Ground-state bootstrap of two coupled Kerr oscillators with one-photon driving

Bosonic modes a and b have, with no cut-off on the number of quanta,
  H = a†²a² − a†a − 3(a† + a) + 2b†²b² − 3b†b + 2(a†b + b†a).
Bound its lowest eigenvalue E₀ on both sides.

Bounds, including derived ones, are rounded outwards (lower ones down, upper ones up). Widths and growth factors come from the printed numbers, and keep two significant digits.

Means are taken in a ground state, averaged over complex conjugation, so they are real. The equations of motion are
  [a, H] = 2a†a² − a + 2b − 3
  [b, H] = 4b†b² + 2a − 3b
Stationarity, ⟨[O, H]⟩ = 0, gives
  O = a: 2⟨a†a²⟩ − ⟨a⟩ + 2⟨b⟩ − 3 = 0
  O = b: 4⟨b†b²⟩ + 2⟨a⟩ − 3⟨b⟩ = 0
  O = a²: 4⟨a†a³⟩ + 4⟨ab⟩ − 6⟨a⟩ = 0
  O = a†b: −2⟨a†b†a²⟩ + 4⟨b†²ab⟩ + 2⟨a†a⟩ − 2⟨b†a⟩ − 2⟨b†b⟩ + 3⟨b⟩ = 0
  O = ab: 2⟨a†a²b⟩ + 4⟨b†ab²⟩ + 2⟨a²⟩ − 4⟨ab⟩ + 2⟨b²⟩ − 3⟨b⟩ = 0
No operator lowers the ground energy, so ⟨O†[H, O]⟩ ≥ 0:
  O = a: −2⟨a†²a²⟩ + ⟨a†a⟩ − 2⟨b†a⟩ + 3⟨a⟩ ≥ 0
  O = a†: 2⟨a†²a²⟩ + 3⟨a†a⟩ + 2⟨b†a⟩ − 3⟨a⟩ − 1 ≥ 0
  O = b: −4⟨b†²b²⟩ − 2⟨b†a⟩ + 3⟨b†b⟩ ≥ 0
  O = b†: 4⟨b†²b²⟩ + 2⟨b†a⟩ + 5⟨b†b⟩ − 3 ≥ 0
  O = a†a: −2⟨b†a⟩ + 3⟨a⟩ ≥ 0
  O = a†b: 2⟨a†²b†a²b⟩ − 4⟨a†b†²ab²⟩ − 2⟨a†b†a²⟩ + 6⟨a†b†ab⟩ + 2⟨b†²ab⟩ − 4⟨b†²b²⟩ − 3⟨b†ab⟩ − 2⟨b†a⟩ + 2⟨b†b⟩ ≥ 0

For a short certificate, H equals −16.4 + v†Gv, where the positive pivots of G's Gaussian elimination show that it is a sum of squares:
  v = (b†b, a†a, b, a, b†, a†, 1), G = [2, 0, −0.7598, −0.3863, 0.7598, 0.3863, −3.496; 0, 1, 0.2583, 0.6654, −0.2583, −0.6654, −2.532; −0.7598, 0.2583, 1.5093, 1.613, 0, −0.0064, −0.038; −0.3863, 0.6654, 1.613, 2.3902, 0.0064, 0, −2.764; 0.7598, −0.2583, 0, 0.0064, 0.4827, 0.387, −0.7218; 0.3863, −0.6654, −0.0064, 0, 0.387, 0.6738, 0.4294; −3.496, −2.532, −0.038, −2.764, −0.7218, 0.4294, 15.2435], pivots ≈ 2.0, 1.0, 1.2, 0.42, 0.0050, 0.0052, 0.091
So E₀ ≥ −16.4.

By themselves, squares O†O with O above degree 2 add nothing, since their leading terms can't cancel. They count in the rows that impose both ⟨O†O⟩ ≥ 0 and ⟨O†[H, O]⟩ ≥ 0. The table has the least and greatest ⟨H⟩ that the constraints allow, for all O up to a degree, from exactly checked semidefinite duals. The width between them is relative to 2.31, the best upper bound's gain over the best coherent state, whose energy is about −13.568.

constraints | free moments | lower | upper | width | seconds
squares only | 37 | −15.902 | none | — | 0.05
both, degree 2 | 51 | −15.901 | −12.66 | 1.4 | 0.1
both, degree 3 | 120 | −15.882586 | −15.8789 | 0.0016 | 2
both, degree 4 | 228 | −15.88254195 | −15.88254193 | 8.7×10⁻⁹ | 26

A trial state with 30 oscillator states a mode gives E₀ ≤ −15.88254194. With constraints left out at degree 3, each bound's distance from the opposite end of the best interval, [−15.88254195, −15.88254194], grows by the factor in brackets:

restriction | lower | upper
O above degree 2 only annihilates | −15.895 (×280) | −15.11 (×210)
O above degree 2 has at most one creation operator | −15.8890 (×150) | −15.65 (×64)
no O above degree 2 mixes modes | −15.8850 (×56) | −15.70 (×50)
⟨O†[H, O]⟩ ≥ 0 only to degree 2, stationarity kept | −15.8850 (×56) | −15.77 (×31)
⟨O†O⟩ only to degree 2 | −15.8919 (×210) | −15.75 (×36)

With ⟨H⟩ at most the trial state's energy, the constraints bound other means, beside uncertified values.

mean of | certified at degree 3 | an optimum with squares only
a†a | [2.52091, 2.52097] | 2.52
b†b | [1.72831, 1.72849] | 1.73
a†²a² | [5.01698, 5.01721] | 5.01
a† + a | [3.03611, 3.03619] | 3.03
a†² + a² | [3.79506, 3.79520] | 3.78
a†b + b†a | [−3.89988, −3.89965] | −3.89
a†b† + ab | [−3.11596, −3.11567] | −3.08
a†b†ab | [4.07196, 4.07239] | 4.08

The best coherent state, rounded to a = 1.5 and b = −1.2, gives E₀ ≤ −13.560. The ratio ⟨a†²a²⟩/⟨a†a⟩² is in [0.7894, 0.7895], so the number distribution is narrower than Poisson's. The variance of a + a† is in [0.6184, 0.6192], below the vacuum's 1. The covariance of a†a and b†b is negative, in [−0.28552, −0.28452].